A strict-correlation bound on the ground state of five electrons hopping on 7 sites of a simple cubic lattice

A finite lattice model has five spin-½ electrons, at most two per site. The sites are A (1,1,0), B (1,1,1), C (2,1,1), D (0,0,2), E (1,0,2), F (0,1,2), G (1,1,2). The softened Coulomb pair energy 120/√(r² + 2) is rounded to w = 69, 60, 54, 49, 45, 42 at squared distances r² = 1, 2, 3, 4, 5, 6. A pair on one site has w = 85. A uniform field, adding 3 per unit of the first coordinate, gives the rounded site energies v = A 3, B 3, C 6, D 0, E 3, F 0, G 3. With n_i counting the particles on site i, the Hamiltonian is Ĥ = T + Σ v_i n_i + W, where W is the total repulsion and T hops with amplitude −t = −8 along the bonds AB, BC, BG, DE, DF, EG, FG. E₀ is its lowest eigenvalue.

Bounds are rounded outwards (lower ones down, upper ones up). Gaps come from the printed numbers.

The pair energies are
   A  B  C  D  E  F  G
A 85 69 60 42 45 45 49
B    85 69 54 60 60 69
C       85 42 54 45 60
D          85 69 69 60
E             85 60 69
F                85 69
G                   85

Upper bounds. Without hopping, the best configuration (list of occupied sites) is ACDEF, with repulsion 60 + 42 + 45 + 45 + 42 + 54 + 45 + 69 + 69 + 60 = 531 and site energy 12, so E₀ ≤ 543. A trial vector from diagonalizing 735 states of least |S_z| gives E₀ ≤ 518.70, with ⟨n⟩ = A 1.36, B 0.27, C 1.05, D 1.15, E 0.25, F 0.63, G 0.30 (rounding makes them total 5.01). Gaps are relative to the 24.30 that hopping gains.

Lower bounds. For any potential u, Ĥ = (T + Σ (v_i + u_i) n_i) + (W − Σ u_i n_i). The first part describes free fermions, and is at least the sum of its lowest filled levels, which are rounded down here. The second is classical, and is at least its minimum over the 266 configurations.
1. Take u = 0. The filled levels sum to −2·15.92 − 2·8.61 + 1.44 = −47.62. The classical minimum is 531, at ACDEF. So E₀ ≥ 483.38 (gap 145%).
2. Take u = −v, which leaves bare hopping. The filled levels sum to −2·17.89 − 2·11.32 + 0.00 = −58.42. The classical minimum is 531 + 12 = 543, at ACDEF. So E₀ ≥ 484.58 (gap 140%).
3. Take the mean field of the trial occupations, Σ_{j≠i} w_ij ⟨n_j⟩ + 42.5⟨n_i⟩, rounded and shifted: u = (0, 71, 11, 1, 41, 24, 49). The filled levels sum to −2·3.01 + 2·2.03 + 15.94 = 13.98. The classical minimum is 650 − 248 = 402, at BBEEF. So E₀ ≥ 415.98 (gap 423%).
4. Maximize over u, which is Kohn–Sham theory with the strictly correlated functional, and round: u = (3, 30.5, 0, 2, 6.5, 3.5, 16.5). The filled levels sum to −2·9.69 + 2·1.51 + 6.00 = −10.36. The classical minimum is 555 − 39 = 516, at ABCDF (tied with ACDEF and ACDFG). So E₀ ≥ 505.64 (gap 54%).

Before u is rounded, mixtures of the free ground states and of the classical minima share one density, A 1.00, B 0.27, C 1.00, D 1.00, E 0.51, F 1.00, G 0.22 (uncertified). The gap of 13.06 has two sources: the trial vector lies 3.66 above step 4's sum of levels and 9.40 above its classical minimum. Eight of the vector's likeliest configurations are
configuration | repulsion W | Σu | W − Σu above its minimum | probability
AACDF | 535 | 11.5 | 7.5 | 0.150
ACDFG | 541 | 25 | 0 | 0.091
ABCDF | 555 | 39 | 0 | 0.091
AACDD | 542 | 10 | 16 | 0.075
ACDDG | 542 | 23.5 | 2.5 | 0.072
ABCDD | 559 | 37.5 | 5.5 | 0.055
AACDE | 544 | 14.5 | 13.5 | 0.044
ACDEF | 531 | 15 | 0 | 0.042

Changing the hopping, with u optimized anew and each gap relative to that hopping's gain:
t | E₀ ≥, with u = 0 | E₀ ≥, best u | E₀ ≤ | gap
1 | 531.1 | 539.83 | 542.36 | 395%
5 | 504.9 | 522.18 | 531.83 | 86%
8 | 483.3 | 505.64 | 518.70 | 54%
15 | 432.5 | 463.23 | 477.13 | 21%
50 | 177.2 | 217.13 | 234.43 | 5.6%
100 | −187.8 | −145.50 | −126.93 | 2.8%